What an optimal T2′ certificate looks like

Example 1: the anion C₂H₂NS⁻ (SMILES [CH2-]N=C=S), in 6-31G

The anion C₂H₂NS⁻ (SMILES [CH2-]N=C=S, with its heavy atoms numbered from the left). Its nuclei are fixed at these points, in Å:
C1 2.353 0.037 0
N 1.044 −0.1 0
C3 −0.081 0.332 0
S −1.667 −0.065 0
H5 2.864 −0.236 −0.92
H6 2.864 −0.236 0.92
We keep 22 electrons in 36 delocalized RHF/6-31G orbitals, and freeze 16 core electrons. They are named by their main parts. Filled in Hartree–Fock: 1 = σ(C1–N) + σ(N–C3), 2 = σ(C1–N) + σ(C1–H5) + σ(C1–H6) − σ(N–C3) − σ(C3–S) − s(S), 3 = σ(C1–N) + σ(C1–H5) + σ(C1–H6) − σ(N–C3) + σ(C3–S) + s(S), 4 = σ(C1–N) − σ(C1–H5) − σ(C1–H6), 5 = σ(C1–H5) − σ(C1–H6) − πz(N–C3), 6 = π(C1–N) + π(N–C3), 7 = σ(C3–S) − s(S), 8 = σ(C1–H5) − σ(C1–H6) + πz(N–C3) + pz(S), 9 = π(C1–N) − p(S), 10 = πz(N–C3) − pz(S), 11 = π(C1–N) − π(N–C3) + p(S). Empty: 12 = π*(C1–N–C3) + σ*(C3–S), 13 = πz*(N–C3), 14 = σ*(C1–N) − σ*(N–C3) + σ*(C3–S), 15 = σ*(C1–H5) + σ*(C1–H6), 16 = σ*(C1–H5) − σ*(C1–H6), 17 = σ*(C1–N) + π*(C1–N–C3) − σ*(N–C3) − σ*(C3–S), 18 = σ*(C1–N) + σ*(N–C3). Outer (empty, and beyond the valence shells): 19–22 = s, px, py, pz on C1; 23–26 = s, px, py, pz on N; 27–30 = s, px, py, pz on C3; 31–34 = s, px, py, pz on S; 35 = s on H5; 36 = s on H6.

H is the Hamiltonian in these orbitals, defined by its integrals rounded to doubles, and E₀ is its lowest singlet energy, in this finite basis and not the continuum. Energies are in millihartree, measured from the Hartree–Fock energy, rounded to −528.68220 hartree. Hartree–Fock means the solution that our iterations reach, which need not be the lowest. Bounds are proved, rounding errors included, and other numbers are only computed. The bounds are rounded outwards, and the windows between them come from the printed numbers. A solve can stop short of its optimum, usually by under 0.1 millihartree, so two solves of the same program can differ slightly.

A lower bound L comes from a semidefinite program that writes H − L as a sum of squares, plus terms that vanish at this electron number and spin. The P, Q and G conditions supply the squares O†O in which O is a sum of terms a_p a_q (P), of terms a†_p a†_q (Q), or of terms a†_p a_q and a constant (G). The T2′ condition supplies (C + u)†(C + u) + (C + v)(C + v)†, whose three-body parts cancel. Here C is a sum of cubic terms a†_p a_q a_r, and u and v are sums of single annihilators. We use the doublet part of T2′, in which C has spin ½ and is a sum of terms E_pq a_r, where E_pq = a†_p↑ a_q↑ + a†_p↓ a_q↓. The dual program minimizes the energy over one- and two-electron density matrices that give the vanishing terms a zero mean and no allowed square a negative one. No real state need have these relaxed density matrices. A square's mean is a quadratic form in its coefficients, so each condition says that this form's matrix has no negative eigenvalue. To write it, we normal-order the terms with respect to Hartree–Fock, and count distinct products of spin-orbital operators as orthonormal.

An upper bound comes from a trial state, for which we try two or more choices of orbitals and starting point, suggested by a rough solve with T2′, and keep the most promising. Apart from the bound, we compute the state's second-order perturbation correction, from a random sample of its terms if there are too many to sum. After the rough solve, each solve starts near the trial state's density matrices or from an earlier solution, so a relaxed value that hardly affects the lower bound can stay too close to the trial state's.

A selected-CI trial state of about 1 million determinants in localized orbitals gives E₀ ≤ −375.3, and second-order perturbation theory would lower its energy by 12.6. P, Q and G give E₀ ≥ −537.4, so the window between the bounds is 162.1 wide. Adding T2′ gives E₀ ≥ −396.5, a window of 21.2.

Where the energy is. The pair energy of two occupied orbitals is the mean of the terms of H that move an electron from each into the empty orbitals.
pair (a selection) | in the trial state | relaxed, with P, Q and G | relaxed, with T2′ too
1,6 | −8.5 | −12.5 | −8.9
4,4 | −8.4 | −13.2 | −9.0
4,5 | −9.8 | −13.4 | −10.6
5,8 | −11.2 | −14.6 | −11.6
6,6 | −11.2 | −15.4 | −11.4
7,7 | −8.3 | −12.7 | −8.9
11,11 | −16.5 | −21.6 | −18.3

Where the slack is. The certificate isn't unique, since a conserved quantity such as N̂ times an annihilator can be moved between C and u and v. We move all of those out of C, which makes its coefficients traceless. A block's weight is the sum of its squared coefficients, its rank counts its orthogonal squares that weigh over 1 millihartree, and its slack is the mean of its squares in the trial state. The slacks add up to the window, apart from rounding. A spin multiplet of squares counts once in the rank, and in full in the weight. With T2′, the ranks can depend on how many squares our solver starts with, and need not be what the optimum requires. With P, Q and G alone:
block | rank | weight | slack
singlet P | 303 | 14000 | 14.55
triplet P | 220 | 27000 | 10.76
singlet Q | 43 | 3100 | 13.01
triplet Q | 12 | 1100 | 4.52
singlet G | 277 | 39000 | 92.40
triplet G | 160 | 16000 | 26.74
With T2′:
block | rank | weight | slack
singlet P | 107 | 6100 | 0.27
triplet P | 60 | 3300 | 0.02
singlet Q | 8 | 510 | 0.17
triplet Q | 0 | under 1 | 0.00
singlet G | 25 | 3300 | 2.84
triplet G | 8 | 140 | 0.00
T2′ | 38 | 46000 | 17.79

Dressed annihilators. The Hartree–Fock state is annihilated by a_s if s is empty and by a†_s if s is filled. So call a_s the leading term of s, in u if s is empty and in v if it is filled. Let Z be the Gram matrix of the T2′ squares' coefficients, shared equally between the two spins, and let W be its block on the leading terms. Column s of Z W⁻¹ defines a square τ_s with the coefficient 1 on the leading term of s and 0 on the other leading terms. With no repulsion, W could be f − μ on the empty orbitals and μ − f on the filled ones, for the Fock matrix f and a Fermi level μ. The table compares them, for the valence orbitals and one outer orbital of each type. It then gives, in thousandths, the trial state's mean of the leading term's square alone (n_s or 1 − n_s, for one spin), its mean of τ_s, and the mean of τ_s at the relaxed density matrices of P, Q and G, where a negative value is a violation. We start the solver with each W_ss near |f_ss − μ|. We stop it once the bound has settled, so a W_ss that hardly affects the bound can still be well off its optimal value.
orbital (a selection) | f_ss | W_ss | leading term alone | τ_s | τ_s, relaxed
1 | −1099 | 939 | 7.8 | 0.47 | −7.7
2 | −841 | 732 | 9.1 | 0.59 | −9.5
3 | −743 | 650 | 9.5 | 0.64 | −9.4
4 | −503 | 447 | 14.9 | 1.03 | −13.2
5 | −444 | 387 | 18.1 | 0.93 | −11.9
6 | −380 | 310 | 23.5 | 1.39 | −16.9
7 | −358 | 330 | 15.9 | 1.28 | −14.4
8 | −294 | 265 | 25.2 | 1.62 | −15.9
9 | −183 | 166 | 16.4 | 1.89 | −14.4
10 | −143 | 140 | 18.5 | 2.16 | −12.3
11 | −45 | 51 | 47.6 | 5.70 | 5.8
12 | 399 | 86 | 63.6 | 5.12 | −38.6
13 | 432 | 88 | 36.6 | 2.98 | −17.1
14 | 615 | 258 | 16.6 | 1.30 | −10.0
15 | 780 | 403 | 11.2 | 0.70 | −4.3
16 | 922 | 512 | 11.0 | 0.66 | −5.1
17 | 926 | 507 | 11.8 | 0.78 | −7.7
18 | 1334 | 879 | 8.6 | 0.48 | −5.8
19 | 1227 | 846 | 1.5 | 0.24 | −0.8
20 | 860 | 499 | 1.6 | 0.28 | −0.3
23 | 1733 | 1314 | 1.5 | 0.24 | −0.9
24 | 1689 | 1287 | 1.0 | 0.16 | −0.8
31 | 671 | 360 | 4.4 | 0.38 | −0.7
32 | 714 | 401 | 2.1 | 0.32 | −0.1
35 | 1031 | 654 | 1.5 | 0.20 | 0.4

Off the diagonal:
orbitals (a selection) | f_st | W_st
16,36 (empty) | −290 | −243
15,35 (empty) | 284 | 243
17,20 (empty) | 218 | 172
17,23 (empty) | 209 | 181

Double excitations. If the state has the amplitude t on the excitation i↑ j↓ → a↑ b↓, then to first order τ_a needs the term −t E_bj a_i and τ_i the term t E_jb a_a, in order to vanish on it. First-order perturbation theory with the diagonal of f gives t = −(ai|bj)/Δ, where Δ = f_aa + f_bb − f_ii − f_jj. The trial state's counterpart is ⟨a†_a↑ a†_b↓ a_j↓ a_i↑⟩.
i,j → a,b (a selection) | (ai|bj) | Δ | first-order t | trial state | coefficient in τ_a | in τ_i
4,4 → 15,15 | 70 | 2566 | −0.027 | −0.034 | 0.029 | −0.032
4,4 → 17,17 | 60 | 2858 | −0.021 | −0.022 | 0.026 | −0.024
4,8 → 15,16 | −43 | 2499 | 0.017 | 0.021 | −0.020 | 0.018
5,5 → 13,13 | 49 | 1752 | −0.028 | −0.031 | 0.027 | −0.034
5,5 → 16,16 | 70 | 2732 | −0.026 | −0.032 | 0.030 | −0.028
6,5 → 12,13 | 49 | 1655 | −0.030 | −0.028 | 0.026 | −0.032
6,6 → 12,12 | 103 | 1558 | −0.066 | −0.063 | 0.055 | −0.083
6,8 → 12,13 | −50 | 1505 | 0.033 | 0.033 | −0.032 | 0.037
6,11 → 12,12 | −29 | 1223 | 0.024 | 0.036 | −0.046 | 0.035
7,7 → 14,14 | 60 | 1946 | −0.031 | −0.036 | 0.036 | −0.039
8,5 → 13,13 | −45 | 1602 | 0.028 | 0.034 | −0.030 | 0.038
8,8 → 13,13 | 72 | 1452 | −0.050 | −0.057 | 0.060 | −0.068
8,8 → 16,16 | 50 | 2432 | −0.021 | −0.024 | 0.026 | −0.019
9,9 → 12,12 | 39 | 1164 | −0.034 | −0.033 | 0.030 | −0.052
9,9 → 33,33 | 39 | 1848 | −0.021 | −0.025 | 0.026 | −0.015
10,10 → 13,13 | 51 | 1150 | −0.044 | −0.051 | 0.060 | −0.066
10,10 → 34,34 | 49 | 1776 | −0.028 | −0.032 | 0.035 | −0.012
11,5 → 12,13 | −27 | 1320 | 0.020 | 0.022 | −0.023 | 0.018
11,8 → 12,13 | 41 | 1170 | −0.035 | −0.034 | 0.039 | −0.042
11,9 → 12,12 | 29 | 1026 | −0.028 | −0.039 | 0.036 | −0.058
11,10 → 12,13 | 25 | 1019 | −0.025 | −0.027 | 0.031 | −0.034
11,11 → 12,12 | 89 | 888 | −0.100 | −0.138 | 0.156 | −0.192
11,11 → 12,25 | −16 | 1753 | 0.009 | 0.023 | −0.018 | 0.034
11,11 → 21,21 | 46 | 2056 | −0.022 | −0.022 | 0.027 | −0.002

Other terms. These are the largest coefficients of E_pq a_r in some of the τ_s. Before each we give the integral (sr|pq), to which its product with a†_s contributes.

τ_8:
p,q,r | (sr|pq) | coefficient
30,30,13 | −88 | 0.12
13,13,13 | −72 | 0.09
36,36,15 | 59 | −0.09
35,35,15 | −59 | 0.09
34,34,10 | −74 | 0.09
36,15,36 | 27 | −0.09
35,15,35 | −27 | 0.09
29,29,13 | −75 | 0.09

τ_13:
p,q,r | (sr|pq) | coefficient
34,34,10 | −58 | −0.20
31,31,10 | −50 | −0.18
33,33,10 | −49 | −0.17
32,32,10 | −46 | −0.16
10,10,10 | −35 | −0.14
7,7,10 | −47 | −0.14
8,10,10 | 54 | 0.13
30,30,13 | 405 | 0.12

How the squares rebuild H. The term a†_s↑ a†_p↓ a_q↓ a_r↑ has the coefficient (sr|pq) in H. The T2′ squares supply it through products of a cubic term with a single operator from u or v, which can carry any of the four indices, and through products of two cubic terms. Up to rounding, the parts in each row add up to the integral.
integral (a selection) | value | single s | single r | single p | single q | two cubic terms | P | Q and G
(1,2|17,18) | 71 | 16 | 7 | 3 | 14 | 24 | 0 | 7
(2,3|2,3) | 139 | 16 | 13 | 16 | 13 | 44 | 0 | 36
(2,3|11,12) | 73 | 11 | 2 | 9 | 10 | 30 | 0 | 11
(2,3|14,17) | 75 | 13 | 8 | 4 | 13 | 29 | 0 | 9
(5,8|5,8) | 113 | 20 | 7 | 20 | 7 | 45 | 1 | 15
(6,12|6,12) | 103 | 29 | 6 | 29 | 6 | 12 | 0 | 21
(11,12|11,12) | 89 | 11 | 10 | 11 | 10 | 33 | 1 | 13
(17,18|17,18) | 87 | 2 | 18 | 2 | 18 | 28 | 11 | 7
(27,30|27,30) | 75 | 2 | −1 | 2 | −1 | 12 | 59 | 1

Example 2: the cation C₂H₃N₂⁺ (SMILES C=NC#[NH+]), in 6-31G

The definitions and methods carry over from above, with every symbol now referring to this example.

The cation C₂H₃N₂⁺ (SMILES C=NC#[NH+], with its heavy atoms numbered from the left). Its nuclei are fixed at these points, in Å:
C1 −0.108 −1.766 0
N2 0.247 −0.561 0
C3 −0.08 0.637 0
N4 0.036 1.801 0
H5 −1.149 −2.093 0
H6 0.675 −2.522 0
H7 −0.379 2.714 0
We keep 20 electrons in 38 localized RHF/6-31G orbitals, and freeze 8 core electrons. Filled in Hartree–Fock: 1 = σ(C1–N2), 2 = πz(C1–N2), 3 = σ(C1–H5), 4 = σ(C1–H6), 5 = σ(N2–C3), 6 = π(N2–C3), 7 = σ(C3–N4), 8 = π(C3–N4), 9 = πz(C3–N4), 10 = σ(N4–H7). Empty: 11 = σ*(C1–N2), 12 = πz*(C1–N2), 13 = σ*(C1–H5), 14 = σ*(C1–H6), 15 = σ*(N2–C3), 16 = π*(N2–C3–N4), 17 = πz*(C3–N4), 18 = σ*(C3–N4), 19 = σ*(N4–H7). Outer (empty, and beyond the valence shells): 20–23 = s, px, py, pz on C1; 24–27 = s, px, py, pz on N2; 28–31 = s, px, py, pz on C3; 32–35 = s, px, py, pz on N4; 36 = s on H5; 37 = s on H6; 38 = s on H7.

Energies are in millihartree, measured from the Hartree–Fock energy, rounded to −185.96233 hartree.

A selected-CI trial state of about 2 million determinants in localized orbitals gives E₀ ≤ −416.1, and second-order perturbation theory would lower its energy by 9.3. P, Q and G give E₀ ≥ −565.4, so the window between the bounds is 149.3 wide. Adding T2′ gives E₀ ≥ −431.3, a window of 15.2.

Where the energy is.
pair (a selection) | in the trial state | relaxed, with P, Q and G | relaxed, with T2′ too
1,2: σ(C1–N2), πz(C1–N2) | −20.5 | −26.5 | −21.3
2,2: πz(C1–N2), πz(C1–N2) | −21.1 | −26.1 | −21.6
2,6: πz(C1–N2), π(N2–C3) | −17.2 | −24.5 | −18.3
3,3: σ(C1–H5), σ(C1–H5) | −18.5 | −24.9 | −19.1
4,4: σ(C1–H6), σ(C1–H6) | −18.4 | −24.7 | −19.0
7,9: σ(C3–N4), πz(C3–N4) | −18.3 | −24.0 | −19.0
8,8: π(C3–N4), π(C3–N4) | −18.0 | −23.4 | −18.8
8,9: π(C3–N4), πz(C3–N4) | −30.4 | −37.5 | −31.6
9,9: πz(C3–N4), πz(C3–N4) | −23.3 | −27.6 | −23.9

Where the slack is. With P, Q and G alone:
block | rank | weight | slack
singlet P | 391 | 25000 | 13.22
triplet P | 294 | 44000 | 11.91
singlet Q | 33 | 2500 | 10.20
triplet Q | 8 | 620 | 2.51
singlet G | 290 | 49000 | 84.92
triplet G | 161 | 22000 | 26.41
With T2′:
block | rank | weight | slack
singlet P | 162 | 11000 | 0.20
triplet P | 123 | 9200 | 0.02
singlet Q | 5 | 310 | 0.12
triplet Q | 0 | under 1 | 0.00
singlet G | 24 | 3800 | 1.86
triplet G | 14 | 360 | 0.01
T2′ | 42 | 61000 | 12.92

Dressed annihilators.
orbital (a selection) | f_ss | W_ss | leading term alone | τ_s | τ_s, relaxed
1 σ(C1–N2) | −1341 | 672 | 11.5 | 0.55 | −9.6
2 πz(C1–N2) | −780 | 213 | 38.9 | 1.33 | −19.5
3 σ(C1–H5) | −974 | 365 | 13.6 | 0.77 | −6.7
4 σ(C1–H6) | −961 | 354 | 13.5 | 0.75 | −7.0
5 σ(N2–C3) | −1398 | 725 | 11.0 | 0.55 | −10.4
6 π(N2–C3) | −761 | 152 | 23.6 | 3.14 | −5.7
7 σ(C3–N4) | −1478 | 794 | 9.6 | 0.45 | −7.5
8 π(C3–N4) | −777 | 183 | 29.2 | 2.14 | −6.1
9 πz(C3–N4) | −759 | 195 | 42.3 | 1.59 | −15.5
10 σ(N4–H7) | −1113 | 506 | 12.5 | 0.52 | −7.7
11 σ*(C1–N2) | 597 | 702 | 10.6 | 0.43 | −7.0
12 πz*(C1–N2) | −74 | 100 | 39.5 | 2.50 | −12.2
13 σ*(C1–H5) | 372 | 540 | 10.5 | 0.35 | −4.1
14 σ*(C1–H6) | 375 | 540 | 10.2 | 0.31 | −3.8
15 σ*(N2–C3) | 632 | 717 | 12.3 | 0.61 | −8.3
16 π*(N2–C3–N4) | 113 | 276 | 35.7 | 1.64 | −27.7
17 πz*(C3–N4) | 52 | 214 | 34.7 | 1.43 | −14.3
18 σ*(C3–N4) | 783 | 867 | 11.3 | 0.48 | −6.1
19 σ*(N4–H7) | 346 | 485 | 9.6 | 0.33 | −2.6
20 outer s(C1) | 722 | 900 | 1.1 | 0.10 | −0.3
21 outer px(C1) | 728 | 906 | 1.4 | 0.12 | −0.3
24 outer s(N2) | 1415 | 1505 | 1.5 | 0.13 | −0.7
25 outer px(N2) | 928 | 1022 | 3.8 | 0.19 | −0.5
36 outer s(H5) | 632 | 798 | 1.0 | 0.08 | 0.0

Off the diagonal:
orbitals (a selection) | f_st | W_st
1,5 (occupied) | −174 | 151
7,10 (occupied) | −140 | 125
3,4 (occupied) | −103 | 95
1,3 (occupied) | −103 | 93
14,37 (empty) | 377 | 308
13,36 (empty) | 370 | 304
19,38 (empty) | 364 | 296
15,18 (empty) | 333 | 300

Double excitations.
i,j → a,b (a selection) | (ai|bj) | Δ | first-order t | trial state | coefficient in τ_a | in τ_i
1,1 → 11,11: σ(C1–N2), σ(C1–N2) → σ*(C1–N2), σ*(C1–N2) | 162 | 3876 | −0.042 | −0.048 | 0.048 | −0.045
1,2 → 11,12: σ(C1–N2), πz(C1–N2) → σ*(C1–N2), πz*(C1–N2) | 109 | 2644 | −0.041 | −0.044 | 0.045 | −0.041
2,2 → 12,12: πz(C1–N2), πz(C1–N2) → πz*(C1–N2), πz*(C1–N2) | 126 | 1412 | −0.089 | −0.125 | 0.156 | −0.108
2,9 → 12,12: πz(C1–N2), πz(C3–N4) → πz*(C1–N2), πz*(C1–N2) | −18 | 1391 | 0.013 | 0.035 | −0.045 | 0.025
3,3 → 13,13: σ(C1–H5), σ(C1–H5) → σ*(C1–H5), σ*(C1–H5) | 158 | 2692 | −0.059 | −0.079 | 0.072 | −0.061
4,4 → 14,14: σ(C1–H6), σ(C1–H6) → σ*(C1–H6), σ*(C1–H6) | 158 | 2672 | −0.059 | −0.079 | 0.073 | −0.060
5,5 → 15,15: σ(N2–C3), σ(N2–C3) → σ*(N2–C3), σ*(N2–C3) | 159 | 4060 | −0.039 | −0.046 | 0.043 | −0.044
5,6 → 15,16: σ(N2–C3), π(N2–C3) → σ*(N2–C3), π*(N2–C3–N4) | 81 | 2904 | −0.028 | −0.032 | 0.030 | −0.031
6,2 → 16,17: π(N2–C3), πz(C1–N2) → π*(N2–C3–N4), πz*(C3–N4) | −46 | 1706 | 0.027 | 0.025 | −0.037 | 0.046
6,6 → 15,15: π(N2–C3), π(N2–C3) → σ*(N2–C3), σ*(N2–C3) | 44 | 2786 | −0.016 | −0.023 | 0.026 | −0.029
6,6 → 16,16: π(N2–C3), π(N2–C3) → π*(N2–C3–N4), π*(N2–C3–N4) | 86 | 1748 | −0.049 | −0.065 | 0.070 | −0.094
6,6 → 25,25: π(N2–C3), π(N2–C3) → outer px(N2), outer px(N2) | 82 | 3378 | −0.024 | −0.026 | 0.029 | −0.006
7,7 → 18,18: σ(C3–N4), σ(C3–N4) → σ*(C3–N4), σ*(C3–N4) | 146 | 4522 | −0.032 | −0.037 | 0.033 | −0.036
8,7 → 16,18: π(C3–N4), σ(C3–N4) → π*(N2–C3–N4), σ*(C3–N4) | −85 | 3151 | 0.027 | 0.028 | −0.028 | 0.035
8,8 → 16,16: π(C3–N4), π(C3–N4) → π*(N2–C3–N4), π*(N2–C3–N4) | 105 | 1780 | −0.059 | −0.078 | 0.075 | −0.107
8,8 → 16,18: π(C3–N4), π(C3–N4) → π*(N2–C3–N4), σ*(C3–N4) | 35 | 2450 | −0.014 | −0.024 | 0.023 | −0.033
8,8 → 18,18: π(C3–N4), π(C3–N4) → σ*(C3–N4), σ*(C3–N4) | 50 | 3120 | −0.016 | −0.022 | 0.025 | −0.027
8,8 → 33,33: π(C3–N4), π(C3–N4) → outer px(N4), outer px(N4) | 73 | 3204 | −0.023 | −0.023 | 0.028 | −0.013
8,9 → 16,17: π(C3–N4), πz(C3–N4) → π*(N2–C3–N4), πz*(C3–N4) | −94 | 1701 | 0.055 | 0.059 | −0.065 | 0.087
9,7 → 17,18: πz(C3–N4), σ(C3–N4) → πz*(C3–N4), σ*(C3–N4) | 109 | 3072 | −0.035 | −0.036 | 0.036 | −0.040
9,8 → 17,18: πz(C3–N4), π(C3–N4) → πz*(C3–N4), σ*(C3–N4) | −44 | 2371 | 0.019 | 0.022 | −0.025 | 0.026
9,9 → 12,17: πz(C3–N4), πz(C3–N4) → πz*(C1–N2), πz*(C3–N4) | −27 | 1496 | 0.018 | 0.038 | −0.035 | 0.044
9,9 → 17,17: πz(C3–N4), πz(C3–N4) → πz*(C3–N4), πz*(C3–N4) | 145 | 1622 | −0.089 | −0.114 | 0.108 | −0.122
10,10 → 19,19: σ(N4–H7), σ(N4–H7) → σ*(N4–H7), σ*(N4–H7) | 160 | 2918 | −0.055 | −0.069 | 0.059 | −0.056

Other terms.

τ_3, led by σ(C1–H5):
p,q,r | (sr|pq) | coefficient
36,36,3: outer s(H5), outer s(H5), σ(C1–H5) | 480 | −0.27
13,13,3: σ*(C1–H5), σ*(C1–H5), σ(C1–H5) | 644 | −0.22
36,13,36: outer s(H5), σ*(C1–H5), outer s(H5) | −70 | 0.21
36,13,13: outer s(H5), σ*(C1–H5), σ*(C1–H5) | −31 | 0.19
36,36,13: outer s(H5), outer s(H5), σ*(C1–H5) | −108 | 0.18
3,3,3: σ(C1–H5), σ(C1–H5), σ(C1–H5) | 706 | −0.17
36,3,36: outer s(H5), σ(C1–H5), outer s(H5) | 67 | −0.10
13,36,3: σ*(C1–H5), outer s(H5), σ(C1–H5) | 129 | −0.10

τ_8, led by π(C3–N4):
p,q,r | (sr|pq) | coefficient
33,33,8: outer px(N4), outer px(N4), π(C3–N4) | 487 | −0.20
34,34,8: outer py(N4), outer py(N4), π(C3–N4) | 416 | −0.17
10,10,16: σ(N4–H7), σ(N4–H7), π*(N2–C3–N4) | 107 | −0.16
19,19,16: σ*(N4–H7), σ*(N4–H7), π*(N2–C3–N4) | 95 | −0.16
32,32,8: outer s(N4), outer s(N4), π(C3–N4) | 468 | −0.16
33,33,16: outer px(N4), outer px(N4), π*(N2–C3–N4) | 97 | −0.15
8,8,16: π(C3–N4), π(C3–N4), π*(N2–C3–N4) | 95 | −0.14
34,34,16: outer py(N4), outer py(N4), π*(N2–C3–N4) | 68 | −0.14

τ_12, led by πz*(C1–N2):
p,q,r | (sr|pq) | coefficient
3,3,12: σ(C1–H5), σ(C1–H5), πz*(C1–N2) | 455 | 0.29
4,4,12: σ(C1–H6), σ(C1–H6), πz*(C1–N2) | 457 | 0.28
13,13,12: σ*(C1–H5), σ*(C1–H5), πz*(C1–N2) | 432 | 0.27
14,14,12: σ*(C1–H6), σ*(C1–H6), πz*(C1–N2) | 430 | 0.26
20,20,12: outer s(C1), outer s(C1), πz*(C1–N2) | 386 | 0.22
22,22,12: outer py(C1), outer py(C1), πz*(C1–N2) | 360 | 0.20
23,23,2: outer pz(C1), outer pz(C1), πz(C1–N2) | 84 | 0.19
4,4,2: σ(C1–H6), σ(C1–H6), πz(C1–N2) | 96 | 0.19

τ_17, led by πz*(C3–N4):
p,q,r | (sr|pq) | coefficient
10,10,9: σ(N4–H7), σ(N4–H7), πz(C3–N4) | −146 | −0.14
31,17,17: outer pz(C3), πz*(C3–N4), πz*(C3–N4) | −84 | −0.14
9,9,17: πz(C3–N4), πz(C3–N4), πz*(C3–N4) | 504 | 0.13
35,35,9: outer pz(N4), outer pz(N4), πz(C3–N4) | −116 | −0.12
19,19,9: σ*(N4–H7), σ*(N4–H7), πz(C3–N4) | −125 | −0.12
17,9,9: πz*(C3–N4), πz(C3–N4), πz(C3–N4) | 145 | 0.11
32,32,9: outer s(N4), outer s(N4), πz(C3–N4) | −94 | −0.10
7,7,17: σ(C3–N4), σ(C3–N4), πz*(C3–N4) | 558 | 0.10

How the squares rebuild H.
integral (a selection) | value | single s | single r | single p | single q | two cubic terms | P | Q and G
(1,11|1,11) | 162 | 29 | 36 | 29 | 36 | 0 | 2 | 29
(3,36|13,36) | −70 | −10 | −21 | 0 | −22 | 1 | −18 | −1
(4,37|14,37) | −69 | −9 | −22 | 0 | −22 | 1 | −17 | −1
(7,8|7,8) | 82 | 22 | 6 | 22 | 6 | 4 | 0 | 21
(7,9|7,9) | 84 | 27 | 7 | 27 | 7 | 6 | 0 | 9
(10,19|10,19) | 160 | 29 | 34 | 29 | 34 | −4 | 17 | 21
(19,38|19,38) | 102 | −7 | −11 | −7 | −11 | 3 | 133 | 3
(28,31|28,31) | 93 | 2 | 0 | 2 | 0 | 12 | 76 | 0